Two qubits with XX coupling, and one mode with bond coupling

With Pauli matrices X, Y, Z and an untruncated oscillator a, in units of a's quantum,
H = 0.5(Z₁ + Z₂) + 0.5X₁X₂ + a†a + 0.5X₁X₂(a + a†).
Bound the ground energy E from below, by sums of squares and by constraints on the ground state's moments.

Bounds are rounded outwards (lower ones down, upper ones up). Gaps and percentages come from the printed numbers, unless stated otherwise.

H is real and commutes with Z₁Z₂ and the relabelling (2 → 1, 1 → 2). A Ritz state with up to 6 quanta gives E ≤ −1.23972639, which is S ≈ 0.122 below the uncoupled level at −1.118. Dropping the square A†A with A = 0.5X₁X₂ + a leaves −0.25 + 0.5(Z₁ + Z₂) + 0.5X₁X₂, so E ≥ −1.3681, a gap of 1.1 S.

Any other squares A†A may be dropped too, if what remains acts on the qubits alone. Letting A combine a, a† and qubit operators of the same symmetry gives −1.2438, closing 97% of that gap. Further terms in A, the best pair first, with the runners-up in brackets:
X₁X₂a and X₁X₂a†: −1.2414, 99% closed (in their place, the pair with Y₁Y₂a would reach about −1.2414 and that with (Z₁a + Z₂a) −1.2438).

Pruned and rounded, such a certificate is H = R + Σ Qᵢⱼvᵢ†vⱼ, with Q positive semidefinite and given by its lower triangle:
v = (1, Z₁ + Z₂, X₁X₂, a, a†, X₁X₂a, X₁X₂a†),
Q = [0.654; 0.25, 0.1; 0.219, 0.097, 0.12; −0.175, −0.043, 0.025, 0.419; 0.11, 0.043, 0.039, −0.034, 0.02; 0.257, 0.072, −0.008, −0.031, 0.031, 0.507; 0.179, 0.072, 0.073, −0.031, 0.031, 0.034, 0.054].
Expanding reproduces H's terms with oscillators, here up to adjoints and relabelling:
X₁X₂a: 0.257 + 0.179 + 0.025 + 0.039 = 0.5
a†a: 0.419 + 0.02 + 0.507 + 0.054 = 1
a: −0.175 + 0.11 − 0.008 + 0.073 = 0
Z₁a: −0.043 + 0.043 = 0
iX₁Y₂a: 0.072 − 0.072 = 0
a²: −0.034 + 0.034 = 0
X₁X₂a²: −0.031 + 0.031 = 0
X₁X₂a†a: −2·0.031 + 2·0.031 = 0
What remains is R = −1.048 − 0.2Z₁Z₂, whose lowest eigenvalue gives E ≥ −1.248. This short version closes 94% of the first gap.

Allowing every A that is linear in the oscillator is the same as minimizing ⟨H⟩ over moments of degree 2 with all ⟨A†A⟩ ≥ 0, and gives −1.239806. An eigenstate also has ⟨[H, O]⟩ = 0, which that optimum violates. Of the most violated cases, these four gain most, with shares from unrounded bounds:
[H, X₁X₂a²] = −a − 2X₁X₂a² + i(X₁Y₂a² + Y₁X₂a²) has the mean −0.0033. Imposed alone, it closes 1.7% of what is left.
[H, Y₁Y₂a²] = Z₁Z₂a − i(X₁Y₂a² + Y₁X₂a²) − 2Y₁Y₂a² has the mean 0.0033. Imposed alone, it closes 1.7% of what is left.
[H, Z₁a] = −0.5iY₁X₂ − Z₁a − iY₁X₂a − i(Y₁X₂a² + Y₁X₂a†a) has the mean 0.0013. Imposed alone, it closes under 1% of what is left.
[H, iX₁Y₂a] = −0.5Z₂ − Z₂a + X₁X₂a − Y₁Y₂a − iX₁Y₂a − Z₂a² − Z₂a†a has the mean 0.0015. Imposed alone, it closes under 1% of what is left.
A ground state has ⟨O†[H, O]⟩ ≥ 0 as well, since O cannot lower its energy. One case limits the fourth moment:
O = a²: ⟨X₁X₂a†²a + 2a†²a²⟩ ≤ 0.

In the table O runs over the products whose commutator fits the degree, and ⟨Oᵢ†[H, Oⱼ]⟩ is a positive matrix.
constraints | moments | lower bound | gap/S | time
degree 2: squares | 21 | −1.239806 | 6.5e-4 | 10 ms
and [H, O] | 21 | −1.239769 | 3.5e-4 | 10 ms
and O†[H, O] | 21 | −1.239769 | 3.5e-4 | 40 ms
degree 4: squares alone | 50 | −1.239806 | 6.5e-4 | 30 ms
and O†[H, O] for O = a² | 50 | −1.2397277 | 1.1e-5 | 20 ms
and [H, O] | 50 | −1.23972732 | 7.6e-6 | 30 ms
and O†[H, O] | 50 | −1.23972641 | 1.6e-7 | 80 ms
Squares of degree 4 alone gain nothing, as their quartic terms cannot cancel. The solver's residuals are bounded with the ground state's ‖aᵏψ‖ ≤ 0.5ᵏ, which follows from taking those powers for O. Maximizing ⟨H⟩ under the last row's constraints gives E ≤ −1.2397264 with no trial state, which beats the Ritz bound that the gaps are taken from.

With ⟨H⟩ held below the Ritz bound, the sixth row encloses these moments of the equal mixture of ground states:
moment | first row's optimum (uncertified) | proved
⟨Z₁⟩ | −0.796 | [−0.7962, −0.7961]
⟨X₁X₂⟩ | −0.549 | [−0.5494, −0.5493]
⟨X₁X₂a⟩ | −0.265 | [−0.2646, −0.2645]
⟨a²⟩ | 0.132 | [0.1322, 0.1323]
⟨a†a⟩ | 0.096 | [0.0956, 0.0957]